Checking a proposed bound for the transverse-field Ising model on a graph of six sites and seven bonds

Each site has a spin ½ with Pauli matrices X, Y, Z, and a string is a product of these. A bound on the lowest eigenvalue E₀ is claimed by adding the numbered lines. Is the proof sound, and is the claim true?
  (a) H = −4Z₁Z₂ − 2Z₁Z₃ − 4Z₂Z₃ − Z₃Z₄ − 2Z₃Z₅ − Z₄Z₅ − 2Z₅Z₆ − X₁ − 5X₂ − 5X₃ − X₄ − 2X₅ − 2X₆
    (1) −X₁ − 2Z₁Z₃ ≥ −√5, as these anticommute
    (2) −5X₂ − 4Z₁Z₂ ≥ −√41, as these anticommute
    (3) −5X₃ − 4Z₂Z₃ ≥ −√41, as these anticommute
    (4) −X₄ ≥ −1
    (5) −2X₅ − 2Z₃Z₅ ≥ −2√2, as these anticommute
    (6) −Z₄Z₅ ≥ −1
    (7) −2X₆ − 2Z₅Z₆ ≥ −2√2, as these anticommute
    Claim: E₀ ≥ −2 − 4√2 − √5 − 2√41
  (b) H = −4Z₁Z₂ − 4Z₁Z₃ − 4Z₂Z₃ − 2Z₃Z₄ − 3Z₃Z₅ − 3Z₄Z₅ − 2Z₅Z₆ − 5X₁ − 5X₂ − 5X₃ − X₄ − 4X₅ − X₆
    (1) −5X₁ − 4Z₁Z₂ ≥ −√41, as these anticommute
    (2) −5X₂ − 4Z₂Z₃ ≥ −√41, as these anticommute
    (3) −5X₃ − 4Z₁Z₃ ≥ −√41, as these anticommute
    (4) −X₄ − 3Z₄Z₅ ≥ −√10, as these anticommute
    (5) −2Z₃Z₄ ≥ −2
    (6) −4X₅ − 3Z₃Z₅ ≥ −5, as these anticommute
    (7) −X₆ − 2Z₅Z₆ ≥ −√5, as these anticommute
    Claim: E₀ ≥ −7 − √5 − √10 − 3√41

Proved bounds are rounded outwards (lower ones down, upper ones up). Percentages come from the rounded numbers as printed.

(a) Line by line:
(1) (−X₁ − 2Z₁Z₃)² = 5, so the minimum is −√5.
(2) (−5X₂ − 4Z₁Z₂)² = 41, so the minimum is −√41.
(3) (−5X₃ − 4Z₂Z₃)² = 41, so the minimum is −√41.
(4) (−X₄)² = 1, so the minimum is −1.
(5) (−2X₅ − 2Z₃Z₅)² = 8, so the minimum is −2√2.
(6) (−Z₄Z₅)² = 1, so the minimum is −1.
(7) (−2X₆ − 2Z₅Z₆)² = 8, so the minimum is −2√2.
The left sides add up to H − (−Z₃Z₄), not to H. With the missing term bounded by its size, the argument proves only E₀ ≥ −√5 − √41 − √41 − 1 − 2√2 − 1 − 2√2 − 1 = −3 − 4√2 − √5 − 2√41 ≥ −23.6992, against the claimed −2 − 4√2 − √5 − 2√41 ≈ −22.6992.

For an upper bound, take these blocks side by side (unnormalized, with Z = 1 on ↑):
  7|↑↑↑⟩ + 2|↑↑↓⟩ + 2|↑↓↑⟩ + |↑↓↓⟩ + |↓↑↑⟩ + |↓↓↑⟩ + |↓↓↓⟩ on sites 1, 2 and 3, with ⟨X₁⟩ = 20/61, ⟨X₂⟩ = ⟨X₃⟩ = 34/61, ⟨Z₃⟩ = ⟨Z₁Z₂⟩ = 49/61, ⟨Z₁Z₃⟩ = 47/61, ⟨Z₂Z₃⟩ = 43/61
  7|↑↑↑⟩ + 3|↑↑↓⟩ + 2|↑↓↑⟩ + 2|↑↓↓⟩ + 2|↓↑↑⟩ + |↓↑↓⟩ + |↓↓↑⟩ + |↓↓↓⟩ on sites 4, 5 and 6, with ⟨X₄⟩ = 42/73, ⟨Z₄⟩ = 59/73, ⟨X₅⟩ = 46/73, ⟨Z₅⟩ = 53/73, ⟨X₆⟩ = 56/73, ⟨Z₄Z₅⟩ = 47/73, ⟨Z₅Z₆⟩ = 43/73
A term's mean is the product of its parts' means in the blocks. This gives ⟨H⟩ = −4·(49/61) − 2·(47/61) − 4·(43/61) − (49/61)·(59/73) − 2·(49/61)·(53/73) − 47/73 − 2·(43/73) − 20/61 − 5·(34/61) − 5·(34/61) − 42/73 − 2·(46/73) − 2·(56/73) ≤ −20.4828. That does not contradict the claim.

On any set of mutually anticommuting strings P, Σ⟨P⟩² ≤ 1, because the operator Σ⟨P⟩P has the mean Σ⟨P⟩² and squares to that same number. These inequalities can be added with weights. The weighted sets
  1 × {Z₁Z₂, X₁}
  3 × {Z₁Z₂, X₂}
  2 × {Z₁Z₃, X₃}
  2 × {Z₂Z₃, X₂}
  2 × {Z₂Z₃, X₃}
  1 × {Z₃Z₄, X₃}
  2 × {Z₃Z₅, X₅}
  1 × {Z₄Z₅, X₄}
  2 × {Z₅Z₆, X₆}
add up to 4⟨Z₁Z₂⟩² + 2⟨Z₁Z₃⟩² + 4⟨Z₂Z₃⟩² + ⟨Z₃Z₄⟩² + 2⟨Z₃Z₅⟩² + ⟨Z₄Z₅⟩² + 2⟨Z₅Z₆⟩² + ⟨X₁⟩² + 5⟨X₂⟩² + 5⟨X₃⟩² + ⟨X₄⟩² + 2⟨X₅⟩² + 2⟨X₆⟩² ≤ 16. By Cauchy–Schwarz, with each squared coupling divided by its coefficient in that sum,
  ⟨H⟩² ≤ 16·(16/4 + 4/2 + 16/4 + 1 + 4/2 + 1 + 4/2 + 1 + 25/5 + 25/5 + 1 + 4/2 + 4/2) = 512,
so E₀ ≥ −16√2 ≥ −22.6275. The claim is true, though its proof was not sound.

Hence −22.6275 ≤ E₀ ≤ −20.4828, a gap of 10% of the trial energy's depth below the spectrum's mean (at 0). Numerically (uncertified) E₀ ≈ −20.8672, so the lower bound has 82% of the slack.

(b) Line by line:
(1) (−5X₁ − 4Z₁Z₂)² = 41, so the minimum is −√41.
(2) (−5X₂ − 4Z₂Z₃)² = 41, so the minimum is −√41.
(3) (−5X₃ − 4Z₁Z₃)² = 41, so the minimum is −√41.
(4) (−X₄ − 3Z₄Z₅)² = 10, so the minimum is −√10.
(5) (−2Z₃Z₄)² = 4, so the minimum is −2.
(6) (−4X₅ − 3Z₃Z₅)² = 25, so the minimum is −5.
(7) (−X₆ − 2Z₅Z₆)² = 5, so the minimum is −√5.
The left sides add up to H. So the proof is sound, and E₀ ≥ −7 − √5 − √10 − 3√41 ≥ −31.6078.

For an upper bound, take these blocks side by side:
  |↑↑⟩ + 2|↑↓⟩ + 2|↓↑⟩ + 6|↓↓⟩ on sites 1 and 2, with ⟨X₁⟩ = ⟨X₂⟩ = 28/45, ⟨Z₁⟩ = ⟨Z₂⟩ = −7/9, ⟨Z₁Z₂⟩ = 29/45
  |↑⟩ + 4|↓⟩ on site 3, with ⟨X₃⟩ = 8/17, ⟨Z₃⟩ = −15/17
  |↓↑⟩ + 4|↓↓⟩ on sites 4 and 5, with ⟨X₄⟩ = 0, ⟨Z₄⟩ = −1, ⟨X₅⟩ = 8/17, ⟨Z₅⟩ = −15/17, ⟨Z₄Z₅⟩ = 15/17
  |↑⟩ + 3|↓⟩ on site 6, with ⟨X₆⟩ = 3/5, ⟨Z₆⟩ = −4/5
This gives ⟨H⟩ = −4·(29/45) − 4·(−7/9)·(−15/17) − 4·(−7/9)·(−15/17) − 2·(−15/17)·(−1) − 3·(−15/17)·(−15/17) − 3·(15/17) − 2·(−15/17)·(−4/5) − 5·(28/45) − 5·(28/45) − 5·(8/17) − 4·(8/17) − 3/5 ≤ −27.2846.

Hence −31.6078 ≤ E₀ ≤ −27.2846, a gap of 16% of the trial energy's depth below the spectrum's mean (at 0). Numerically E₀ ≈ −27.8428, so the lower bound has 87% of the slack.